A one-dimensional cluster ABCD with contact forces

The real line holds one particle A of mass 3, one particle B of mass 9, one particle C of mass 9 and one particle D of mass 5. H = Σpᵢ²/2mᵢ + Σgᵢⱼδ(xᵢ − xⱼ) over six pairs (ħ = 1), where g(AB) = −1, g(AC) = −2, g(AD) = 0, g(BC) = −1, g(BD) = −4 and g(CD) = 2. Is ABCD stable, and where is the bottom E of its spectrum?

Decimal bounds, including those on the margin of stability, are rounded outwards (lower ones down, upper ones up). Percentages come from the printed bounds.

A pair of reduced mass μ has the cusp exp(−κ|x|), with κ = −μg: κ(AB) = 1 × 9/4 = 9/4, κ(AC) = 2 × 9/4 = 9/2, κ(AD) = 0 × 15/8 = 0, κ(BC) = 1 × 9/2 = 9/2, κ(BD) = 4 × 45/14 = 90/7 and κ(CD) = −2 × 45/14 = −45/7. So AB is bound at −½ × 9/4 × 1 = −9/8, AC is bound at −½ × 9/2 × 2 = −9/2, BC is bound at −½ × 9/2 × 1 = −9/4 and BD is bound at −½ × 90/7 × 4 = −180/7.

Hall–Post: the internal kinetic energy is the sum of the pairs' relative ones with weights (mᵢ + mⱼ)/26, and each weight divides that pair's energy. Dropping the CD repulsion leaves E ≥ −(9/8)/(6/13) − (9/2)/(6/13) − (9/4)/(9/13) − (180/7)/(7/13) = −49543/784 ≥ −63.1927.

Barta: E is at least the least Hψ/ψ of any positive ψ. The product ψ of the six cusps cancels every δ, and decays in each gap at the rate a = Σκ of the pairs spanning it. With vᵢ = −∂ᵢ ln ψ/mᵢ, the twelve orderings up to reflection have
ordering | a | v | Hψ/ψ = −Σ½mv² | probability, rounded to sum to 1
ABCD | 27/4, 153/7, 45/7 | −9/4, −47/28, 12/7, 9/7 | −14751/392 | 0.0029
ABDC | 27/4, 153/7, 18/7 | −9/4, −47/28, 27/7, 2/7 | −22671/392 | 0.0073
ACBD | 27/4, 9/28, 45/7 | −9/4, 5/7, −19/28, 9/7 | −6309/392 | 0.1990
ACDB | 27/4, 9/28, 549/28 | −9/4, 5/7, −27/7, 61/28 | −26829/392 | 0.0653
ADBC | 27/4, 369/28, 18/7 | −9/4, −9/7, 33/28, 2/7 | −7191/392 | 0.0121
ADCB | 27/4, 369/28, 549/28 | −9/4, −9/7, −5/7, 61/28 | −13869/392 | 0.0016
BACD | 549/28, 153/7, 45/7 | −61/28, −3/4, 12/7, 9/7 | −15507/392 | 0.0010
BADC | 549/28, 153/7, 18/7 | −61/28, −3/4, 27/7, 2/7 | −23427/392 | 0.0025
BCAD | 549/28, 369/28, 45/7 | −61/28, 5/7, 9/4, 9/7 | −13869/392 | 0.0017
BDAC | 549/28, 9/28, 18/7 | −61/28, 27/7, −3/4, 2/7 | −23427/392 | 0.1713
CABD | 18/7, 9/28, 45/7 | −2/7, 3/4, −19/28, 9/7 | −2907/392 | 0.5225
CBAD | 18/7, 369/28, 45/7 | −2/7, −33/28, 9/4, 9/7 | −7191/392 | 0.0128
The least value, in ACDB, proves E ≥ −26829/392 ≥ −68.4414. The probabilities go as 1/Πa, and averaging with their unrounded values gives E ≤ −23.0777.

The v need not be a gradient. Squaring ∂ᵢ + mᵢvᵢ proves E ≥ −max Σ½mv² whenever the separation speeds of two neighbours, before and after their exchange, add up to at least −2g: 2 for AB, 4 for AC, 0 for AD, 2 for BC, 8 for BD and −4 for CD. The optimum rounds to this, with v reversed and negated in mirror images.
ordering | v | Σ½mv²
ABCD | −1.89, −1.55, 1.83, 0.63 | 32.2317
ABDC | −1.82, −1.14, 2.92, 0.12 | 32.1976
ACBD | −2.11, 0.26, −1.12, 2.8 | 32.22715
ACDB | −1.68, 0.5, −2.58, 1.5 | 32.1246
ADBC | −2.06, −2.3, 1.64, 0.32 | 32.1544
ADCB | −1.91, −0.33, −1.25, 2.07 | 32.0577
BACD | −1.96, −0.3, 1.76, 0.55 | 32.11765
BADC | −1.59, −0.27, 2.88, 0.09 | 32.25825
BCAD | −2.01, 0.62, 2.56, 0.98 | 32.14165
BDAC | −1.82, 2.22, −0.93, 0.89 | 32.0886
CABD | −1.01, 0.62, −0.9, 3.06 | 32.22105
CBAD | −0.72, −1.35, 2.17, 2.41 | 32.11765
In ACDB, for instance, AC has 2.18 + 1.82 = 4 with CADB, CD has −3.08 − 0.92 = −4 with ADCB and DB has 4.08 + 3.92 = 8 with ACBD. Hence E ≥ −32.25825.

For an upper bound, let the rate in a gap depend freely on the two groups that it separates: a = 5.5 for A–BCD, 14.5 for B–ACD, 4.7 for C–ABD, 12.6 for D–ABC, 19 for AB–CD, 1.4 for AC–BD and 16.7 for AD–BC.
ordering | probability, rounded to sum to 1 | v | Σ½mv² | contacts Σga
ABCD | 0.0152 | −11/6, −1.5, 32/45, 2.52 | 33.32 | −5.5 − 19 + 25.2 = 0.7
ABDC | 0.0407 | −11/6, −1.5, 2.86, 47/90 | 36.84 | −5.5 − 76 + 9.4 = −72.1
ACBD | 0.2059 | −11/6, 41/90, −56/45, 2.52 | 28.82 | −11 − 1.4 − 50.4 = −62.8
ACDB | 0.1789 | −11/6, 41/90, −2.62, 29/18 | 34.82 | −11 + 2.8 − 58 = −66.2
ADBC | 0.0463 | −11/6, −2.24, 4/3, 47/90 | 26.81 | −66.8 − 4.7 = −71.5
ADCB | 0.0150 | −11/6, −2.24, 11/45, 29/18 | 29.54 | 33.4 − 14.5 = 18.9
BACD | 0.0057 | −29/18, −1.5, 32/45, 2.52 | 33.21 | −14.5 − 38 + 25.2 = −27.3
BADC | 0.0154 | −29/18, −1.5, 2.86, 47/90 | 36.73 | −14.5 + 9.4 = −5.1
BCAD | 0.0065 | −29/18, −11/45, 41/30, 2.52 | 30.63 | −14.5 − 33.4 = −47.9
BDAC | 0.2093 | −29/18, 2.62, −1.1, 47/90 | 31.88 | −58 − 9.4 = −67.4
CABD | 0.2409 | −47/90, 1.1, −56/45, 2.52 | 25.89 | −9.4 − 1.4 − 50.4 = −61.2
CBAD | 0.0202 | −47/90, −4/3, 41/30, 2.52 | 27.90 | −4.7 − 16.7 = −21.4
The unrounded entries give E ≤ −30.2694, and sums of 3, 8 and 24 such functions give −30.5575, −30.7507 and −30.8239 (0.67 s).

Against E ≤ −30.8239, relative gaps are 105% for Hall–Post, 122% for Barta and 4.4% for the unrounded v, whose bound is −32.1707 (20 ms). Dropping the CD repulsion lowers that to −36.658. Uncertified, the optimum's multipliers (and the trial state) give probability 0.128 (0.201) to CABD, 0.184 (0.198) to ACBD and 0.119 (0.183) to BDAC, the trial state's three likeliest orderings, while ⟨δ⟩ is 3.45 (2.13) for AB, 4.68 (4.45) for AC, 2.63 (1.80) for AD, 2.65 (1.76) for BC, 12.48 (12.71) for BD and 0.52 (1.03) for CD.

The same bound on the fragments gives thresholds of −423/14 for AC + BD, at least −26.9442 for C + ABD, at least −25.7186 for A + BCD, at least −10.2237 for D + ABC, at least −4.5001 for B + ACD, −9/4 for AD + BC and −9/8 for AB + CD. So ABCD is stable, by at least 0.6096 and at most 1.9565, against AC + BD.